Rydberg blockade on a 10-site patch of the Lieb lattice, at detuning Δ = 6

10 atoms sit on a square grid of spacing 1 (dots are empty):
  .  .  .  1
  .  2  3  4
  .  5  .  .
  6  7  8  9
  . 10  .  .
A radius of 1.6 blockades 15 pairs: 1–3, 1–4, 2–3, 2–5, 3–4, 3–5, 5–6, 5–7, 5–8, 6–7, 6–10, 7–8, 7–10, 8–9, 8–10. No such pair may be doubly excited. In units of half the Rabi frequency, H = −Σ σˣᵢ − Δk on the allowed configurations, where k counts excited atoms and Δ = 6. Bound the lowest energy E₀.

Bounds, including those on Hψ/ψ, ⟨k⟩ and the cliques' levels, are rounded outwards (lower ones down, upper ones up). Widths come from the printed bounds.

Keeping the blockade only inside the cliques {1,4}, {2,3,5}, {6,7,10}, {8,9} enlarges the space, which can only lower the energy. Each clique is then a superatom whose drive grows as √size, with lowest level −(6 + √(36 + 4×3))/2 > −6.465 and −(6 + √(36 + 4×2))/2 > −6.317, so E₀ ≥ −2×6.465 − 2×6.317 = −25.564.

Off-diagonal elements are ≤ 0, so E₀ ≥ min Hψ/ψ for any ψ > 0 (Barta). The N(k) configurations with k excitations leave at most F(k) atoms free to be excited. Take ψ = 2.1ᵏ. Then Hψ/ψ (last column) is lowest for an excited set that leaves the most free:
k | N | such a set | its free atoms | F | −k/2.1 − 6k − 2.1F ≥
0 | 1 | {} | {1…10} | 10 | −21
1 | 10 | {9} | {1…7,10} | 8 | −23.28
2 | 30 | {1,2} | {6…10} | 5 | −23.46
3 | 31 | {1,2,9} | {6,7,10} | 3 | −25.73
4 | 10 | {1,2,6,8} | {} | 0 | −25.91
So this ψ gives E₀ ≥ −25.91. From above, ψ = 4.7ᵏ weights the rows by N×22.09ᵏ, mostly k = 3 (12.2%) and k = 4 (87.2%). The unrounded weights give ⟨k⟩ ≥ 3.866, so E₀ ≤ −(6 + 2/4.7)⟨k⟩ ≤ −24.84.

Now let ψ be any function of k. Barta gives E₀ ≥ −25.81 if every ratio r(k) = ψ(k+1)/ψ(k) has F(k)r(k) ≤ 25.81 − 6k − k/r(k−1). Rounding each down:
  r(0) = 25.81/10 → 2.581
  r(1) = (25.81 − 6 − 1/2.581)/8 → 2.427
  r(2) = (25.81 − 12 − 2/2.427)/5 → 2.597
  r(3) = (25.81 − 18 − 3/2.597)/3 → 2.218
and finally 25.81 − 24 − 4/2.218 ≈ 0.0066 ≥ 0. This is a tridiagonal eigenproblem with squared off-diagonals (k+1)F(k) = 10, 16, 15, 12. Rayleigh's upper bound replaces F(k) by its mean (k+1)N(k+1)/N(k), giving 10, 2²×30/10 ≈ 12.0, 3²×31/30 ≈ 9.30, 4²×10/31 ≈ 5.16.

Or each excited atom brings its own factor:
atoms | neighbours | factor | true occupation ≈
9 | 9: {8} | 3.57 | 0.91
1, 4 | 1: {3,4} | 3.13 | 0.48
2 | 2: {3,5} | 3.52 | 0.90
6 | 6: {5,7,10} | 2.31 | 0.36
10 | 10: {6,7,8} | 2.31 | 0.36
3 | 3: {1,2,4,5} | 0.15 | <0.0001
7 | 7: {5,6,8,10} | 1.91 | 0.22
8 | 8: {5,7,9,10} | 2.71 | 0.06
5 | 5: {2,3,6,7,8} | 2.68 | 0.06
Of the 82 configurations, none is worse than the first of these three:
  {3,9} excited, {6,7,10} free: −12 − 1/0.15 − 1/3.57 − 2×2.31 − 1.91 ≥ −25.477
  {3} excited, {6…10} free: −6 − 1/0.15 − 2×2.31 − 1.91 − 2.71 − 3.57 ≥ −25.477
  {3,7,9} excited, none free: −18 − 1/0.15 − 1/1.91 − 1/3.57 ≥ −25.471
So E₀ ≥ −25.477, against −25.91 with one factor.

Barta's and Rayleigh's bounds, each optimized separately, with parameters counted after symmetry and widths relative to the 1.1566 that driving provably gains below −24:
  ψ(k), from the two tridiagonal eigenvalues (4 parameters): [−25.8048, −24.8481], 83%
  a factor per excited atom (9 parameters): [−25.4069, −25.1291], 24%
  × a function of k (12 parameters): [−25.3923, −25.1292], 23%
  × a factor per free atom (17 parameters): [−25.1719, −25.1556], 1.4%
  × pair factors at distance 2 in the blockade graph (27 parameters, 0.1 s): [−25.1692, −25.1556], 1.2%
  eigenvector (all 82 configurations): [−25.1567, −25.1566]

Eigenvectors also give E₀ ≥ −24.2021 at Δ = 5.75 and −26.1145 at 6.25. By concavity in Δ, the ground state's ⟨k⟩ lies between 4(25.1566 − 24.2021) = 3.818 and 4(26.1145 − 25.1566) = 3.8316. So a measurement finds one of the 10 maximum independent sets with probability ≥ ⟨k⟩ − 3 ≥ 0.818 (numerically 0.84).